Freezing one spin at a time: a lower bound for a C₁₄H₁₄ dianion with one hexagon in the Hubbard model

The neutral parent is C₁₄H₁₄, with the SMILES C=CC(=C)C=CC1=CC(=C)C=CC1=C. Its 14 carbons, numbered in that order, have one π orbital each, and the 14 bonds are 1–2–3–4, 5–6–7–8–9–10, 11–12–13–14, 3–5, 7–13 and 9–11. The Hamiltonian is H = −t Σ hᵢⱼ + U Σ nᵢ↑nᵢ↓, where hᵢⱼ = Σσ (c†ᵢσ cⱼσ + h.c.) hops along a bond. Here t = 1 and U = 2, so energies are in units of t.

We bound E₀, the lowest energy of this finite lattice model with 16 π electrons, from below using only 14×14 matrices.

Bounds are rounded outwards (lower ones down, upper ones up), unless marked “about”. Gaps and percentages come from the printed numbers.

The Hückel levels are ±2.284, ±1.932, ±1.534, ±1.284, ±0.842, ±0.518 and ±0.264, so 16 free electrons close a shell below a gap of 0.254. Minimizing the one-body part and the interaction separately gives about −12.79. From above, the best determinant found, which breaks spin symmetry with |n↑ − n↓| up to 0.60, gives −7.685 and a matrix-product state of bond dimension 200 gives E₀ ≤ −8.527, a correlation energy of 0.842.

Every multiplet has a state with eight electrons of each spin. Write H = H↑ + H↓, where H↑ has the up spins' one-body terms and half of the interaction. The down electrons don't move in H↑ (a Falicov–Kimball model), so its minimum is found by freezing them on eight atoms, raising those by 1, and filling the lowest eight levels. H↓ has the same minimum. There are 3,003 patterns, and all were bounded in interval arithmetic in 0.3 s. These are the lowest eight and the highest two. A bond is cut if just one of its ends holds a frozen electron.

frozen on | equivalent patterns | bonds cut | moving electrons there | energy ≥
{1, 3, 6, 7, 9, 11, 12, 13} | 1 | 9 | 3.26 | −4.7069
{1, 2, 3, 6, 8, 9, 11, 13} | 1 | 10 | 3.27 | −4.6947
{1, 2, 3, 6, 9, 11, 12, 13} | 1 | 8 | 3.31 | −4.6932
{1, 3, 6, 7, 8, 9, 11, 13} | 1 | 9 | 3.24 | −4.6914
{1, 2, 3, 6, 7, 9, 12, 13} | 1 | 9 | 3.30 | −4.6893
{1, 2, 3, 6, 7, 9, 11, 13} | 1 | 9 | 3.33 | −4.6808
{1, 3, 5, 6, 7, 9, 12, 13} | 1 | 9 | 3.28 | −4.6756
{1, 3, 6, 8, 9, 11, 12, 13} | 1 | 10 | 3.28 | −4.6730
{3, 4, 7, 8, 9, 10, 13, 14} | 1 | 5 | not unique | −3.8919
{3, 4, 5, 6, 9, 10, 13, 14} | 1 | 6 | not unique | −3.8846

With {1, 3, 6, 7, 9, 11, 12, 13} frozen, the filled levels are −1.614, −1.448, −0.922, −0.701, −0.385, −0.189, 0 and 0.552, and the next is 1.179. Before rounding, the filled levels add up to the table's first energy, so E₀ ≥ 2×(−4.7069) = −9.4138. That closes 79% of the distance from −12.79 to the upper bound and leaves 105% of the correlation energy.

Nothing yet makes the frozen and the moving electrons share one density, as the two spins do at Sᶻ = 0 in any multiplet. Adding Σ wᵢ(nᵢ↑ − nᵢ↓) to H↑ and subtracting it from H↓ leaves H unchanged, and keeps the halves mirror images. A moving electron now pays wᵢ and a frozen one −wᵢ. The table gives densities per spin and atom for the pattern above, each rounded on its own, and tuned values of w, with w₁ = 0.

atom | frozen | moving | trial state | w
1 | 1 | 0.25 | 0.54 | 0
2 | 0 | 0.70 | 0.52 | −0.03
3 | 1 | 0.34 | 0.56 | −0.03
4 | 0 | 0.82 | 0.60 | 0.1
5 | 0 | 0.74 | 0.58 | 0
6 | 1 | 0.36 | 0.58 | 0.01
7 | 1 | 0.51 | 0.56 | −0.03
8 | 0 | 0.75 | 0.61 | 0.02
9 | 1 | 0.41 | 0.56 | −0.05
10 | 0 | 0.87 | 0.66 | 0.14
11 | 1 | 0.48 | 0.54 | −0.03
12 | 1 | 0.48 | 0.54 | −0.02
13 | 1 | 0.43 | 0.55 | −0.04
14 | 0 | 0.86 | 0.60 | 0.09

lowest patterns now | bonds cut | filled levels' sum ≥ | Σw over the pattern | energy ≥
{2, 3, 4, 5, 6, 8, 11, 13} | 9 | −4.4447 | 0 | −4.4447
{2, 4, 5, 6, 7, 8, 9, 13} | 8 | −4.4638 | −0.02 | −4.4438
{2, 3, 4, 6, 8, 9, 11, 13} | 10 | −4.4925 | −0.05 | −4.4425
{2, 5, 7, 8, 9, 10, 12, 14} | 10 | −4.3220 | 0.12 | −4.4420
{2, 4, 5, 6, 8, 9, 11, 13} | 11 | −4.4615 | −0.02 | −4.4415
{2, 5, 7, 8, 10, 11, 13, 14} | 10 | −4.3194 | 0.12 | −4.4394

So E₀ ≥ 2×(−4.4447) = −8.8894, and the gap shrinks by 59%, to 43% of the correlation energy. For other U and electron numbers N the same steps give:

U | N | a lowest pattern at w = 0 | bonds cut | E₀ ≥ | with tuned w | E₀ ≤ (determinant)
−4 | 16 | {2, 4, 5, 7, 9, 10, 12, 14} | 13 | −40.758 | −40.628 | −38.095
0.5 | 16 | {1, 2, 3, 6, 9, 11, 12, 13} | 8 | −14.778 | −14.567 | −14.460
4 | 16 | {1, 3, 6, 7, 8, 9, 11, 13} | 9 | −3.466 | −2.726 | −0.080
8 | 16 | {3, 6, 7, 8, 9, 10, 11, 13} | 7 | 6.396 | 7.259 | 10.495
16 | 16 | {3, 6, 7, 8, 9, 10, 11, 13} | 7 | 23.648 | 24.312 | 27.546
2 | 14 | {1, 3, 6, 8, 10, 11, 13} | 14 | −12.181 | −12.181 | −10.569
2 | 18 | {2, 3, 5, 7, 8, 9, 11, 12, 13} | 6 | −6.025 | −5.088 | −4.010